Casimir bounds for spins 3/2 on an octagonal prism

All 16 sites have spin s = 3/2. H = Σ J Sᵢ·Sⱼ over 24 bonds:
J = 2 on 1–2, 1–8, 2–3, 3–4, 4–5, 5–6, 6–7, 7–8, 9–10, 9–16, 10–11, 11–12, 12–13, 13–14, 14–15, 15–16
J = 1 on 1–9, 2–10, 3–11, 4–12, 5–13, 6–14, 7–15, 8–16
Bound E₀, the lowest of its 4.3×10⁹ energies, by splitting H into solvable pieces.

Bounds, including those in the coupled state's steps, are rounded outwards (lower ones down, upper ones up). Gaps, the slack and its shares come from the printed numbers.

If H is a sum of pieces, E₀ is at least the sum of their lowest eigenvalues. S(A) sums the spins on the sites A, so S(A)² = Σ s(s+1) + 2Σ Sᵢ·Sⱼ. Two such spins of sizes a and b, coupled to c (written a ⊗ b → c), have S(A)·S(B) = [c(c+1) − a(a+1) − b(b+1)]/2. Images are under the 32 symmetries generated by (2 8)(3 7)(4 6)(10 16)(11 15)(12 14), (1 2 3 4 5 6 7 8)(9 10 11 12 13 14 15 16) and (1 9)(2 10)(3 11)(4 12)(5 13)(6 14)(7 15)(8 16).

Minimizing each bond, E₀ ≥ −16×2×(3/2)×(3/2 + 1) − 8×(3/2)×(3/2 + 1) = −150. That would need S₁·S(2,8,9) = −3×3.75 = −11.25, below its minimum −8.25.

A star is a site with some of its neighbours. A linear program shares the couplings among stars:
  0.5 S₁·S(2,8,9) ≥ −0.5×(3/2)×(9/2 + 1) = −4.125 [16 images]
  0.5 S₁·S(2,8) ≥ −0.5×(3/2)×(3 + 1) = −3 [16 images]
Pairs in several pieces get their full J: 4×0.5 = 2 on 1–2; 2×0.5 = 1 on 1–9 (and pairs equivalent by symmetry). So E₀ ≥ −16×4.125 − 16×3 = −114. Bicliques such as S(1,10)·S(2,9) gain nothing.

Any state's mean energy bounds E₀ from above. A collinear state with 2, 4, 6, 8, 9, 11, 13, 15 down satisfies every bond and gives −16×4.5 − 8×2.25 = −90. In a coupled state Sᵢ acts as gᵢS(A) (projection theorem), with g = 1 at first. Joining A to B adds the energy K times the product S(A)·S(B), where K = Σ J gᵢgⱼ over the bonds between them:
  Align S(1,16) to 3: g = 1/2.
  Align S(2,9,11) to 9/2: g = 1/3.
  Align S(5,12,14) to 9/2: g = 1/3.
  Align S(6,8,15) to 9/2: g = 1/3.
  S(5,12,14) with S₁₃, 9/2 ⊗ 3/2 → 3: product (12 − 24.75 − 3.75)/2 = −8.25, K = 1×(1/3) + 2×2×(1/3) = 5/3, energy −13.75; g scales by (24.75 − 8.25)/12 = 11/8 and −3/8.
  S₃ with S(5,12,13,14), 3/2 ⊗ 3 → 9/2: product (24.75 − 3.75 − 12)/2 = 4.5, K = 0, energy 0; g scales by (3.75 + 4.5)/24.75 = 1/3 and 2/3.
  S(2,9,11) with S₁₀, 9/2 ⊗ 3/2 → 3: product (12 − 24.75 − 3.75)/2 = −8.25, K = 1×(1/3) + 2×2×(1/3) = 5/3, energy −13.75; g scales by (24.75 − 8.25)/12 = 11/8 and −3/8.
  S(6,8,15) with S₇, 9/2 ⊗ 3/2 → 3: product (12 − 24.75 − 3.75)/2 = −8.25, K = 2×2×(1/3) + 1×(1/3) = 5/3, energy −13.75; g scales by (24.75 − 8.25)/12 = 11/8 and −3/8.
  S(3,5,12,13,14) with S₄, 9/2 ⊗ 3/2 → 3: product (12 − 24.75 − 3.75)/2 = −8.25, K = 2×(1/3) + 2×(11/36) + 1×(11/36) = 19/12, energy −13.0625; g scales by (24.75 − 8.25)/12 = 11/8 and −3/8.
  S(2,9,10,11) with S(6,7,8,15), 3 ⊗ 3 → 6: product (42 − 12 − 12)/2 = 9, K = 0, energy 0; g scales by 1/2 and 1/2.
  S(1,16) with S(3,4,5,12,13,14), 3 ⊗ 3 → 6: product (42 − 12 − 12)/2 = 9, K = 0, energy 0; g scales by 1/2 and 1/2.
  S(1,3,4,5,12,13,14,16) with S(2,6…11,15), 6 ⊗ 6 → 0: product (0 − 42 − 42)/2 = −42, K = 4×2×(11/48)×(1/4) + 2×1×(11/48)×(1/4) + 2×(11/48)×(11/48) + 1×(11/48)×(11/48) + 3×2×(121/576)×(11/48) + 1×(121/576)×(11/48) > 1.0674, energy < −44.83.
So E₀ ≤ −3×13.75 − 13.0625 − 44.83 < −99.14, with S = 0.

method | certified E₀ | relative gap to −106.28
24 bonds | ≥ −150.00 | 41%
+ 64 stars | ≥ −114.00 | 7.3%
+ 8 bicliques | ≥ −114.00 | 7.3%
+ mixtures of S(A)², S(B)², S(A)·S(B) on pairs, ≤ 6 connected sites, stars or bicliques (<0.1 s) | ≥ −114.00 | 7.3%
SDP, ⟨O†O⟩ ≥ 0 for O linear in the spins (9 moments, <0.1 s) | ≥ −150.01 | 41%
SDP, O quadratic (296 moments, 0.5 s) | ≥ −106.87 | 0.56%
collinear | ≤ −90.00 | 15%
coupled | ≤ −99.14 | 6.7%
matrix-product state (80 multiplets kept, S = 0, 4 s) | ≤ −106.28 | 0

Uncertified ⟨Sᵢ·Sⱼ⟩, averaged over images, in the matrix-product state (coupled state in brackets): −2.74 (−2.48) on 1–2, −2.34 (−2.48) on 1–9. The last split's slack, −106.28 + 114 = 7.72, divides among its pieces by how far their means in that state (from unrounded correlations) exceed their minima:
piece | mean | minimum | share with images
0.5 S₁·S(2,8) | −2.735 | −3 | 55%
0.5 S₁·S(2,8,9) | −3.908 | −4.125 | 45%